Overlapping pair projectors on a graph of six sites and eight bonds

Each site has d states, and Pᵢⱼ projects two sites on the pair state (i,j) = Σₖ|kk⟩/√d. Enclose the lowest eigenvalue E₀ of
  (a) H = −4P₁₂ − P₁₃ − P₂₄ − 4P₃₅ − 4P₃₆ − 4P₄₅ − 4P₄₆ − 3P₅₆, with d = 3
  (b) H = −P₁₂ − 2P₁₃ − 2P₂₄ − 4P₃₅ − 4P₃₆ − 4P₄₅ − 4P₄₆ − 2P₅₆, with d = 3
  (c) H = −2P₁₂ − 3P₁₃ − 3P₂₄ − 2P₃₅ − 2P₃₆ − 2P₄₅ − 2P₄₆ − 2P₅₆, with d = 3

Bounds, including intermediate ones, are rounded outwards (lower ones down, upper ones up). Percentages come from the rounded numbers as printed.

(a) Giving each term its own lowest eigenvalue, E₀ ≥ −25. Two projectors that share a site obey PP′P = P/d², so their ranges overlap by 1/d. Divide each bond's coupling into weights w for its two ends. Around one site, Σ wP is then at most the top eigenvalue of the Gram matrix with diagonal w and other entries √(ww′)/d. That matrix is diagonal plus rank one, so a number λ, no less than any w, is at least that eigenvalue if Σ w/(dλ − (d − 1)w) ≤ 1. Split −H into the left sides of
  2P₁₂ + P₁₃ ≤ 2.19, as 2/2.57 + 1/4.57 ≤ 0.9971
  2P₁₂ + P₂₄ ≤ 2.19, as 2/2.57 + 1/4.57 ≤ 0.9971
  4P₃₅ + 4P₄₅ + (3/2)P₅₆ ≤ 5.66, as 4/8.98 + 4/8.98 + 1.5/13.98 ≤ 0.9982
  4P₃₆ + 4P₄₆ + (3/2)P₅₆ ≤ 5.66, as 4/8.98 + 4/8.98 + 1.5/13.98 ≤ 0.9982
So E₀ ≥ −157/10 = −15.7.

For an upper bound, take a + b with a = (1,2)(3,5)(4,6), b = (1,2)(3,6)(4,5). Two such products, drawn together, form loops, and overlap by d^(loops − pairs). Pᵢⱼ multiplies that by 1 if i and j are an odd number of steps apart on a loop, by 1/d if an even number, and by 1/d² if on different loops. So
  ⟨a|H|a⟩ = −(12 + 13/9) = −121/9
  ⟨a|b⟩ = 1/3, ⟨a|H|b⟩ = −(1/3)(20 + 3/3 + 2/9) = −191/27
  ⟨b|H|b⟩ = −(12 + 13/9) = −121/9
and ⟨H⟩ = [−121/9 + 2·(−191/27) − 121/9]/[1 + 2·(1/3) + 1] = −277/18 ≤ −15.3888.

Hence −15.7 ≤ E₀ ≤ −15.3888, a gap of 2.5% of the trial energy's depth below the spectrum's mean (at −25/9). Numerically (uncertified) E₀ ≈ −15.5640, so the upper bound has 56% of the slack.

(b) Term by term, E₀ ≥ −23. Split −H into the left sides of
  (1/2)P₁₂ + (1/2)P₁₃ ≤ 2/3, as 0.5/1 + 0.5/1 = 1
  (1/2)P₁₂ + (1/2)P₂₄ ≤ 2/3, as 0.5/1 + 0.5/1 = 1
  (3/2)P₁₃ + (5/2)P₃₅ + (5/2)P₃₆ ≤ 3.72, as 1.5/8.16 + 2.5/6.16 + 2.5/6.16 ≤ 0.9956
  (3/2)P₂₄ + (5/2)P₄₅ + (5/2)P₄₆ ≤ 3.72, as 1.5/8.16 + 2.5/6.16 + 2.5/6.16 ≤ 0.9956
  (3/2)P₃₅ + (3/2)P₄₅ + P₅₆ ≤ 2.27, as 1.5/3.81 + 1.5/3.81 + 1/4.81 ≤ 0.9954
  (3/2)P₃₆ + (3/2)P₄₆ + P₅₆ ≤ 2.27, as 1.5/3.81 + 1.5/3.81 + 1/4.81 ≤ 0.9954
So E₀ ≥ −1997/150 ≥ −13.3134.

For an upper bound, take a + b with a = (1,2)(3,5)(4,6), b = (1,2)(3,6)(4,5). So
  ⟨a|H|a⟩ = −(9 + 14/9) = −95/9
  ⟨a|b⟩ = 1/3, ⟨a|H|b⟩ = −(1/3)(17 + 2/3 + 4/9) = −163/27
  ⟨b|H|b⟩ = −(9 + 14/9) = −95/9
and ⟨H⟩ = [−95/9 + 2·(−163/27) − 95/9]/[1 + 2·(1/3) + 1] = −112/9 ≤ −12.4444.

Hence −13.3134 ≤ E₀ ≤ −12.4444, a gap of 8.8% of the trial energy's depth below the spectrum's mean (at −23/9). Numerically E₀ ≈ −12.7674, so the lower bound has 63% of the slack.

(c) Term by term, E₀ ≥ −18. Split −H into the left sides of
  P₁₂ + P₁₃ ≤ 4/3, as 1/2 + 1/2 = 1
  P₁₂ + P₂₄ ≤ 4/3, as 1/2 + 1/2 = 1
  2P₁₃ + (3/2)P₃₅ + (3/2)P₃₆ ≤ 2.82, as 2/4.46 + 1.5/5.46 + 1.5/5.46 ≤ 0.9979
  2P₂₄ + (3/2)P₄₅ + (3/2)P₄₆ ≤ 2.82, as 2/4.46 + 1.5/5.46 + 1.5/5.46 ≤ 0.9979
  (1/2)P₃₅ + (1/2)P₄₅ + P₅₆ ≤ 1.21, as 0.5/2.63 + 0.5/2.63 + 1/1.63 ≤ 0.9938
  (1/2)P₃₆ + (1/2)P₄₆ + P₅₆ ≤ 1.21, as 0.5/2.63 + 0.5/2.63 + 1/1.63 ≤ 0.9938
So E₀ ≥ −1609/150 ≥ −10.7267.

For an upper bound, take 3a + b + c with a = (1,3)(2,4)(5,6), b = (1,2)(3,5)(4,6), c = (1,2)(3,6)(4,5). So
  ⟨a|H|a⟩ = −(8 + 10/9) = −82/9
  ⟨a|b⟩ = 1/9, ⟨a|H|b⟩ = −(1/9)(14 + 4/3) = −46/27
  ⟨a|c⟩ = 1/9, ⟨a|H|c⟩ = −(1/9)(14 + 4/3) = −46/27
  ⟨b|H|b⟩ = −(6 + 12/9) = −22/3
  ⟨b|c⟩ = 1/3, ⟨b|H|c⟩ = −(1/3)(10 + 2/3 + 6/9) = −34/9
  ⟨c|H|c⟩ = −(6 + 12/9) = −22/3
and ⟨H⟩ = [9·(−82/9) + 6·(−46/27) + 6·(−46/27) − 22/3 + 2·(−34/9) − 22/3]/[9 + 6·(1/9) + 6·(1/9) + 1 + 2·(1/3) + 1] = −374/39 ≤ −9.5897.

Hence −10.7267 ≤ E₀ ≤ −9.5897, a gap of 15% of the trial energy's depth below the spectrum's mean (at −2). Numerically E₀ ≈ −10.0503, so the lower bound has 59% of the slack.